Free energy of the three-state Potts antiferromagnet on the triangular lattice

The infinite triangular lattice has a site at each integer (x,y). Bonds join sites that differ by (1,0), (0,1) or (1,−1). Each site has one of the colours a, b, c, and δᵢⱼ is 1 for equal colours and 0 otherwise. The Boltzmann weight has a factor (1/2)^δᵢⱼ for each bond. Z sums these weights on a box of N sites with free boundaries. Bound p = lim (ln Z)/N, which is −βf per site.

Bounds are rounded outwards (lower ones down, upper ones up). Gaps and percentages come from the printed numbers.

The best product state found is uniform. By Gibbs–Bogoliubov, p is at least any state's entropy plus its mean log weight, here ln 3 + ln(1/2), so p ≥ 0.4054.

Order the sites by y, then x, and write the weight as a product of one factor W per site, which depends on that site and on a few earlier ones, its shield. Summing over the last site turns its W into a number R(shield), and so on backwards, so each site multiplies Z by between min R and max R. Moving a positive factor from some sites in one W to their translates in another leaves p unchanged, and can make R more even. Site 0 is the origin, and its shield is the first k of 1, 2, … = (−1,0), (1,−1), (0,−1), (2,−1), (3,−1), (−2,0), (4,−1), (−3,0), (5,−1). Shield states are listed up to permuting the colours.

With nothing moved, only the sites that interact with site 0 matter.
W = (1/2)^(δ₀₁ + δ₀₂ + δ₀₃), so R(aaa) = 1/8 + 2 = 17/8, R(aab) = R(aba) = R(abb) = 1/4 + 1/2 + 1 = 7/4, R(abc) = 3×1/2 = 3/2.
Hence 3/2 ≤ e^p ≤ 17/8, and 0.405 ≤ p ≤ 0.754.

At k = 3, move factors from 1,3 to 0,2 and 2,3 to 0,1.
W = (1/2)^(δ₀₁ + δ₀₂ + δ₀₃) · (8/7)^(δ₀₁ + δ₀₂ − δ₁₃ − δ₂₃), so R(aaa) = 1/8 + 2×49/64 = 53/32, R(aab) = 16/49 + 1/2 + 1 = 179/98, R(aba) = R(abb) = 1/4 + 1/2 + 7/8 = 13/8, R(abc) = 2×4/7 + 1/2 = 23/14.
Hence 13/8 ≤ e^p ≤ 179/98, and 0.485 ≤ p ≤ 0.603.

At k = 4, move factors from 1,2 to 0,4; 1,3 to 0,2 and 2,3 to 0,1.
W = (1/2)^(δ₀₁ + δ₀₂ + δ₀₃) · (12/11)^(δ₀₄ − δ₁₂) · (11/10)^(δ₀₁ + δ₀₂ − δ₁₃ − δ₂₃), so R(aaaa) = 0.1250 + 2×0.7576 ≈ 1.640, R(aaab) = 1.699, R(aaba) = 1.678, R(aabb) = 1.694, R(aabc) = 1.736, R(abaa) = R(abbb) = 1.682, R(abab) = R(abba) = 1.705, R(abac) = R(abbc) = 0.250 + 0.500 + 0.992 = 1.742, R(abca) = R(abcb) = 1.650, R(abcc) = 1.645.
Hence, rounding outwards, 1.640 ≤ e^p ≤ 1.742, and 0.494 ≤ p ≤ 0.556.

Next, arbitrary moved factors are optimized for each side separately, the lower one by a local search. The upper bound is then the Markov entropy decomposition, which replaces the entropy per site by that of a site given its shield. Gaps are relative to Δ = p − 0.4055, the gain over uniformly random states, which is 0.120 at the midpoint of the best bounds.
k | shield states | p ≥ | p ≤ | gap/Δ | time
3 | 5 | 0.490 | 0.588 | 82% | 0.04 s
4 | 14 | 0.513 | 0.541 | 23% | 0.05 s
5 | 41 | 0.513 | 0.535 | 18% | 0.06 s
6 | 122 | 0.5229 | 0.5269 | 3.3% | 0.06 s
7 | 365 | 0.5235 | 0.5268 | 2.8% | 0.1 s
8 | 1,094 | 0.52481 | 0.52529 | 0.40% | 0.3 s
9 | 3,281 | 0.52485 | 0.52525 | 0.33% | 2 s

Adding (−3,0) at k = 8 divides the gap by 6.9, while adding (5,−1) at k = 9 removes 17% of it. The Bethe approximation, 0.5516, lies 22% of Δ above the best upper bound. At k = 7, the upper bound is 0.754 with nothing moved, no better with one-site factors, 0.5346 with pairs, 0.5272 with triples and 0.5268 with four-site factors, as with all factors.

The local distribution that attains the k = 9 upper bound has, uncertified, ⟨δᵢⱼ⟩ = 0.231, against 0.333 in the product state. With the weight (1/2)^(δᵢⱼ) changed to w^(δᵢⱼ), the bounds on p are these.
w | product state ≥ | k = 7 ≥ | k = 7 ≤
1/5 | 0.016 | −0.023 | 0.072
1/3 | 0.090 | 0.260 | 0.278
2/5 | 0.182 | 0.3736 | 0.3825
1/2 | 0.405 | 0.5235 | 0.5268
3/5 | 0.587 | 0.6564 | 0.6576
2/3 | 0.693 | 0.73827 | 0.73876
4/5 | 0.875 | 0.890281 | 0.890340